The quadrupole moment Θ_xx of the indenyl anion from energy bounds alone

The indenyl anion, C₉H₇⁻, has the SMILES c1ccc2[cH-]ccc2c1, whose order numbers its heavy atoms. It is held planar, with these (y, z) in Å and their images under y → −y: C1 (0.71, −2.12), C3 (−1.42, −0.92), C4 (−0.73, 0.32), C5 (−1.16, 1.67), C6 (0, 2.48). Hydrogens lie on the outer bisectors, with C–H = 1.09 Å. Ĥ is the Coulomb Hamiltonian of 8 of its 10 valence π electrons (54 electrons in all are frozen) in 8 orbitals: π₂² π₃² π₄² π₅² of Hartree–Fock (RHF) in 6-31G, and the 4 virtual π combinations closest to the STO-3G space. Its rounded integrals define a finite-basis problem, not the continuum one. Energies are in mEh, with totals counted from E(RHF) = −344.733 Eh. The Fock levels are π₂ −248 (21% each on C1 and C2), π₃ −183 (25% each on C3 and C9), π₄ −84 (28% on C6), π₅ −48 (31% each on C5 and C7), π₆ 397 (28% each on C3 and C9), π₇ 456 (26% each on C1 and C2), π₈ 567 (32% on C6) and π₉ 661 (22% each on C4 and C8). Percentages are uncertified weights of orbitals on atoms and, below, of vectors in excitations i → a of the RHF determinant (only the largest are listed).

ψ is the lowest of 900 ¹A₁ states (in C₂v), and A is the quadrupole moment Θ_xx, ½Σq(3x² − r²) over all charges q, about the centre of nuclear charge (in ea₀²). Operators are projected on these states. Enclose ⟨A⟩ in ψ from the concavity of the lowest energy of Ĥ + λA, using a sharp floor under the second level and these trial states, found anew at each λ in fixed orbitals: configuration interaction truncated by excitation rank. Bounds are rounded outwards. Widths are taken from the printed bounds; other table entries, intermediate steps and diagnostics use unrounded values.

As exceptions, the worked example's bounds on ⟨A⟩, its δ, each λ* and ratios quoted in the text come from the printed numbers. The Ritz bound U is rounded up, and Temple's L down.

Shell by shell, RHF gives −39.946 (nuclei and frozen electrons) + 2×6.359 (π₂) + 2×3.583 (π₃) + 2×4.987 (π₄) + 2×5.377 (π₅) ≈ 0.67. A's spectrum lies between A₋ = −16.8 and A₊ = 22.4. With ψ as a trial state, the lowest ¹A₁ level of Ĥ + λ(A − 0.7) obeys E₀(λ) ≤ E₀(0) + λ(⟨A⟩ − 0.7). So ⟨A⟩ is enclosed by a Ritz bound U ≥ E₀(0) and Temple's L = E − σ²/(β − E) ≤ E₀(±λ), where E and σ are a trial state's mean energy and spread. β is the second level (at λ = 0, 49% π₄ → π₆) rounded down, and is proved by an untimed Cholesky factorization after lifting the lowest state. λ is in mEh per ea₀².

CISDT (289 functions) has U = −64.8. At λ = 20, L = −87.87 − 61.888²/(179 + 87.87) ≈ −102.3, so ⟨A⟩ ≥ 0.7 + (−102.3 + 64.8)/20 ≈ −1.2. At λ = −20, L = −89.50 − 62.925²/(151 + 89.50) ≈ −106.0, so ⟨A⟩ ≤ 0.7 + (−64.8 + 106.0)/20 ≈ 2.8.
λ | E | σ | β | L | ⟨A⟩
−100 | −673.8 | 139 | −498 | −783.1 | ≤ 7.9
−50 | −218.8 | 62.9 | −2 | −237.1 | ≤ 4.2
−20 | −89.5 | 62.9 | 151 | −106.0 | ≤ 2.8
−10 | −71.1 | 66.6 | 175 | −89.2 | ≤ 3.2
−5 | −66.5 | 67.8 | 183 | −84.9 | ≤ 4.8
0 | −64.9 | 68.1 | 188 | −83.3 | –
5 | −66.3 | 67.6 | 190 | −84.2 | ≥ −3.2
10 | −70.6 | 66.3 | 189 | −87.6 | ≥ −1.6
20 | −87.9 | 61.9 | 179 | −102.3 | ≥ −1.2
50 | −203.3 | 55.0 | 85 | −213.9 | ≥ −2.3
100 | −579.5 | 74.9 | −267 | −597.5 | ≥ −4.7

Summed over excited states, the uncertified curvature −E₀″(0) is χ = 2×0.633²/256 (49% π₄ → π₆) + 2×4.42²/475 (22% π₂ → π₆) + 2×2.13²/530 (24% π₃ → π₉) + … ≈ 0.117. If the uncertainty δ = U − L(0) = 18.5 and χ stayed constant, ±λ would give a width of 2δ/λ + χλ, which is least, 4.2, at λ* = √(37.0/0.117) ≈ 18. Of the actual 4.0, rounding aside, about 60% comes from curvature, 33% from the errors of L and the rest from the error of U. Upper bounds E cannot replace L: doing so at λ = ±0.1 would claim [0.7118, 0.7238], and miss the true 0.7263.

For each trial space, trying round λ in a range set by λ*, the excitation gap and A's spread, and with the width in units of 0.0607, the distance from RHF's 0.6656 to the uncertified true 0.7263:
trial | dimension | ms each | δ | λ* | best λ tried | lower | upper | width
RHF | 1 | <0.1 | 300 | 72 | ±20 | A₋ | A₊ | 650
CISD | 81 | 0.5 | 24 | 20 | ±20 | −2.1 | 3.8 | 97
CISDT | 289 | 3 | 18 | 18 | ±20 | −1.2 | 2.8 | 66
CISDTQ | 611 | 19 | 0.64 | 3.3 | ±5 | 0.30 | 1.17 | 14
CISDTQ5 | 819 | 49 | 0.38 | 2.5 | ±2 | 0.42 | 1.04 | 10
CISDTQ56 | 891 | 65 | 0.0028 | 0.22 | ±0.2 | 0.700 | 0.752 | 0.86

From CISDT to CISDTQ56, δ shrinks 6400-fold and the width 77-fold. The RHF value, 0.6656, is first excluded by CISDTQ56, and that proves that correlation in this space raises ⟨A⟩ by 0.034 to 0.087 ea₀². ⟨A⟩ is positive, as CISDTQ is the first to prove. Of the uncertified shift, 0.061, changes of occupation (chiefly π₃ −0.040, π₄ −0.048, π₅ −0.051, π₆ +0.064 and π₇ +0.052) supply 0.135. The other −0.074 is off-diagonal, A_pq times the density matrix, with its largest terms from π₃–π₇ (2×2.37×(−0.0102) ≈ −0.048), π₄–π₈ (2×2.36×0.00678 ≈ 0.032) and π₅–π₉ (2×1.85×(−0.00688) ≈ −0.025).